Closed-form bounds for a 16-site piece of the square lattice in the Hubbard model

The sites, with one orbital each, lie on a square grid:

 1   2   3           4
 5       6   7   8   9  10
11  12  13      14  15  16

The 18 nearest-neighbour bonds are 1–2–3, 6–7–8–9–10, 11–12–13, 14–15–16, 1–5, 3–6, 4–9, 5–11, 6–13, 8–14, 9–15 and 10–16. The Hamiltonian is H = −t Σ hᵢⱼ + U Σ nᵢ↑nᵢ↓, where hᵢⱼ = Σσ (c†ᵢσ cⱼσ + h.c.) hops along a bond. Here t = 1 and U = 2, so energies are in units of t.

We bracket E₀, the lowest energy of this finite lattice model with 16 electrons, from the bond graph and its spectrum. Working figures are rounded, while bounds come from interval arithmetic.

Bounds are rounded outwards (lower ones down, upper ones up), and working figures to the nearest. Gaps and percentages come from the printed bounds.

The graph is bipartite, with the eight sites 1, 3, 7, 9, 11, 13, 14 and 16 on one sublattice and eight on the other, so by Lieb's theorem the ground state has spin 0. Its adjacency matrix A has two zero eigenvalues, and the others are ±x, where y = x² solves y⁷ − 18y⁶ + 123y⁵ − 410y⁴ + 711y³ − 626y² + 248y − 32 = 0. So x = 2.5958, 2.0950, 1.6320, 1.4142, 1.1553, 0.7972 and 0.4894. Dropping the repulsion gives E₀ ≥ −2Σx ≥ −20.358.

At half filling the repulsion equals Σ(nᵢ − 1)². Give each site all of its repulsion and half of each hop. Its d neighbours act as one orbital with hopping √d/2, so that star's lowest energy is 0.5 − √(0.25 + d). With one of degree 1, 11 of degree 2, three of degree 3 and one of degree 4, E₀ ≥ −0.6181 − 11×1.0000 − 3×1.3028 − 1.5616 = −17.0881.

Langer and Mattis's bound splits H − 8 by spin, into two copies of Tσ + 0.5Σsᵢ(nᵢσ − ½), where Tσ is one spin's hopping and sᵢ = 2nᵢ,−σ − 1 = ±1 is conserved. With s the diagonal matrix of those signs, each is at least −½tr√(A² + 0.25 − 0.5(As + sA)). Changing sign on one sublattice reverses only the last term, so by concavity it can be dropped:
E₀ ≥ 8 − tr√(A² + 0.25) ≈ 8 − 2(2.6435 + 2.1538 + 1.7069 + 1.5000 + 1.2589 + 0.9410 + 0.6997) − 2×0.5 = −14.8076, and the certified bound is E₀ ≥ −14.808.

For upper bounds, let the two spins fill the negative levels of −A with opposite staggered potentials ±Δ. At Δ = 0.4, with ω = √(x² + Δ²), each eigenvalue ±x contributes −x²/ω to the hopping energy and Δ/ω to the total staggered moment.

x | eigenvalues | ω | x²/ω | Δ/ω
2.5958 | 2 | 2.626 | 2.566 | 0.152
2.0950 | 2 | 2.133 | 2.058 | 0.188
1.6320 | 2 | 1.680 | 1.585 | 0.238
1.4142 | 2 | 1.470 | 1.361 | 0.272
1.1553 | 2 | 1.223 | 1.091 | 0.327
0.7972 | 2 | 0.892 | 0.712 | 0.448
0.4894 | 2 | 0.632 | 0.379 | 0.633
0.0000 | 2 | 0.400 | 0.000 | 1.000

The hopping energy is −19.504, and the moment per site is m = 0.4073. Each site's double occupancy is (1 − mᵢ²)/4, and uneven moments only lower the total, so this spin-density wave's repulsion is at most 8(1 − m²) ≈ 6.673, and E₀ ≤ −12.831. A self-consistent unrestricted determinant reaches −12.861, with |n↑ − n↓| = 0.57 (4), 0.48 (3, 10, 13), 0.45 (1, 11), 0.42 (5), 0.41 (2, 12), 0.40 (15, 16), 0.39 (7, 14), 0.32 (6, 8) and 0.30 (9) on the sites in brackets.

A product of singlets puts the two-electron ground state on 1–5, 2–3, 4–9, 6–13, 7–8, 10–16, 11–12 and 14–15 (1 − √5 = −1.2361 each). The other 10 bonds average to zero, so E₀ ≤ −9.888.

With the unrestricted determinant, −14.808 ≤ E₀ ≤ −12.861, a gap of 15% of that state's binding energy from separate sites. Redoing the closed-form constructions at other U gives:

U | E₀ ≥ | ≤ spin-density wave | ≤ product of singlets | gap to the best of these
0.5 | −18.707 | −18.395 | −14.124 | 1.7%
1 | −17.244 | −16.460 | −12.492 | 4.8%
4 | −11.339 | −8.048 | −6.627 | 41%
8 | −7.452 | −4.361 | −3.777 | 71%
16 | −4.238 | −2.231 | −1.969 | 90%